Bounds at every coupling for a quadratic-plus-quartic potential in four dimensions

A particle in four dimensions has H = −∇² + V with V = 2r² + gr⁴ (ħ²/2m = 1). E₀ is its lowest energy with angular momentum ℓ = 1. Enclose E₀ for every g > 0 between two values of a single function.

Bounds are rounded outwards (lower ones down, upper ones up). Percentage gaps come from the rounded numbers as printed.

Writing ψ = rYf(r), with Y a spherical harmonic, makes f a radial function in 6 dimensions, with ∇²f = f″ + 5f′/r and weight r⁵.

With s = √⟨r²⟩, the uncertainty principle puts the kinetic energy at or above 9/s², and ⟨r⁴⟩ ≥ s⁴. So E₀ ≥ ε(g), the minimum of Φ(s) = gs⁴ + 2s² + 9/s². Setting Φ′ = 0 gives
  g = 9/(2s⁶) − 1/s² and ε = s² + 27/(2s²)
which is the global minimum, as Φ(t) − ε = (t² − s²)²[9/s⁴ + gt²]/t².

The state f = e^(−ar²/2) with a = 3/s² saturates the first inequality, but has ⟨r⁴⟩ = 12/a² = 4s⁴/3. So ε(g) ≤ E₀ ≤ ε(4g/3), and as g → ∞ the ratio of the bounds tends to (4/3)^(1/3) ≈ 1.10. At g = 1/10, 1 and 10, Φ is least near s = 1.393, 1.173 and 0.8570, and at 4/3 times those couplings near 1.377, 1.135 and 0.8198.

At three couplings, the last bounds on E₀ and their gap as a share of the kinetic energy are
g | lower | upper | numerical (uncertified) | kinetic energy (uncertified) | gap
1/10 | 8.895 | 9.019 | 9.015 | 4.75 | 2.6%
1 | 11.18 | 11.78 | 11.74 | 6.96 | 8.6%
10 | 19.11 | 20.76 | 20.63 | 13.3 | 12%